Temple and Lehmann bounds for a Cornell potential with a Gaussian contact term for bottomonium in the p wave

In the continuum in three dimensions, H = −0.2∇² + V(r), in GeV and GeV⁻¹, for two quarks of mass 5, with V(r) = −0.5/r + 0.18r + 0.2e^(−r²). Bound the lowest level E with ℓ = 1, using N-term polynomials in r times r² e^(−1.25r) or in r² times r² e^(−0.3r²) as reduced radial functions. Errors are relative to the kinetic energy.

Bounds are rounded outwards (lower ones down, upper ones up), and Temple's parameter ρ is rounded down. Errors and the gap come from the printed numbers.

Temple's bound, E ≥ ⟨H⟩ − σ²/(ρ − ⟨H⟩) with σ² = ⟨H²⟩ − ⟨H⟩², follows from (H − E)(H − ρ) ≥ 0. It needs a ρ above ⟨H⟩ and no higher than the rest of this sector's spectrum. Interval arithmetic shows V + 0.4/r² ≥ 1.0961 + 0.0145002/sinh²(0.26r) − 1.232261472 sech²(0.26r). That Pöschl–Teller potential, a constant plus 0.2[α²s(s − 1)/sinh²(αr) − α²b(b + 1) sech²(αr)] with α = 0.26, s = 1.65 and b = 9.06, adds 0.2[−α²(b − s − 2n)²] to that constant for n nodes. It therefore has its second level at 1.0961 + 0.2[−(0.26·5.41)²] ≈ 0.7004, so take ρ = 0.7. For reference, node counting gives 0.36894844 < E < 0.36894845, with a kinetic energy near 0.298. The tables give the N-term Ritz upper bound, that state's variance and Temple bound, and Lehmann's lower bound. Brackets give errors from the middle of the node count's interval.

For u = r² e^(−1.25r), Hu/u = 0.5/r − 0.3125 + 0.18r + 0.2e^(−r²). ⟨1/r⟩ = 5/8 = 0.625, ⟨r⟩ = 2 and ⟨e^(−r²)⟩ ≈ 0.119062, so ⟨H⟩ ≈ 0.383812. The square is 0.25/r² − 0.3125/r + 0.27765625 − 0.1125r + 0.0324r² + 0.2e^(−r²)/r − 0.125e^(−r²) + 0.072r e^(−r²) + 0.04e^(−2r²), so ⟨H²⟩ ≈ 0.130208 − 0.195313 + 0.277656 − 0.225000 + 0.155520 + 0.027164 − 0.014883 + 0.008842 + 0.001867 ≈ 0.16606 and σ² ≈ 0.01875. Temple subtracts 0.01875/0.3162 ≈ 0.05930.
With u normalized and ru added, the matrices of 1, H and H² are S ≈ [[1, 2], [2, 4.8]], H ≈ [[0.383812, 0.763562], [0.763562, 2.14803]] and G ≈ [[0.166062, 0.288965], [0.288965, 1.09349]]. From the unrounded entries, Ritz's equation is λ² − 1.17010λ + 0.301767 ≈ 0. Lehmann's bound, the best Temple bound in the span, is the root below ρ of det(G − ρH − λ(H − ρS)), here λ² − 2.67786λ + 0.833310 ≈ 0.
N | Ritz | its σ² | its Temple bound | Lehmann
1 | 0.384 (5.1%) | 0.0188 | 0.324 (15%) | 0.324 (15%)
2 | 0.384 (5.1%) | 0.0178 | 0.327 (14%) | 0.3594 (3.2%)
3 | 0.37102 (0.70%) | 0.00184 | 0.3654 (1.2%) | 0.3673 (0.55%)
4 | 0.36940 (0.15%) | 0.001984 | 0.3633 (1.9%) | 0.3673 (0.55%)
6 | 0.369018 (0.023%) | 0.000146 | 0.36857 (0.13%) | 0.36880 (0.050%)
8 | 0.3689529 (0.0015%) | 0.0000555 | 0.36878 (0.057%) | 0.368887 (0.021%)
At N = 8 (1.8 s), the Ritz state's innermost 1% of probability carries 86% of σ², and its outermost 1% carries 2%. The node count's ρ = 0.712 would take Lehmann's bound to 0.368929 (0.0065%).

For u = r² e^(−0.3r²), Hu/u = −0.5/r + 0.6 + 0.18r − 0.072r² + 0.2e^(−r²). ⟨1/r⟩ = 4√15/(15√π) ≈ 0.5826925, ⟨r⟩ = 8√15/(9√π) ≈ 1.942308, ⟨r²⟩ = 25/6 ≈ 4.166667 and ⟨e^(−r²)⟩ = 9√6/256 ≈ 0.08611487, so ⟨H⟩ ≈ 0.375492. The square is 0.25/r² − 0.6/r + 0.18 + 0.288r − 0.054r² − 0.02592r³ + 0.005184r⁴ − 0.2e^(−r²)/r + 0.24e^(−r²) + 0.072r e^(−r²) − 0.0288r²e^(−r²) + 0.04e^(−2r²), so ⟨H²⟩ ≈ 0.1000000 − 0.3496155 + 0.1800000 + 0.5593848 − 0.2250000 − 0.2517232 + 0.1260000 − 0.0163882 + 0.0206676 + 0.0073747 − 0.0038752 + 0.0010233 ≈ 0.147848 and σ² ≈ 0.006854. Temple subtracts 0.006854/0.3245 ≈ 0.02112.
Adding r²u gives S ≈ [[1, 4.16667], [4.16667, 24.3056]], H ≈ [[0.375492, 1.55383], [1.55383, 11.6486]] and G ≈ [[0.147848, 0.598883], [0.598883, 6.48165]]. From the unrounded entries, Ritz's equation is λ² − 1.12702λ + 0.282177 ≈ 0. Lehmann's is λ² − 1.48505λ + 0.400975 ≈ 0.
N | Ritz | its σ² | its Temple bound | Lehmann
1 | 0.3755 (2.2%) | 0.00685 | 0.354 (5.0%) | 0.354 (5.0%)
2 | 0.3755 (2.2%) | 0.00680 | 0.354 (5.0%) | 0.354 (5.0%)
3 | 0.3704 (0.49%) | 0.00343 | 0.3599 (3.0%) | 0.3630 (2.0%)
4 | 0.37011 (0.39%) | 0.00313 | 0.3606 (2.8%) | 0.3633 (1.9%)
6 | 0.36946 (0.17%) | 0.00217 | 0.3628 (2.1%) | 0.3653 (1.2%)
8 | 0.36924 (0.098%) | 0.001665 | 0.3642 (1.6%) | 0.3659 (1.0%)
At N = 8 (0.1 s), the Ritz state's innermost 1% of probability carries 76% of σ², and its outermost 1% carries 3%.

With ρ = 0.7, the tables give at best 0.368887 ≤ E ≤ 0.3689529, a gap of 0.022%.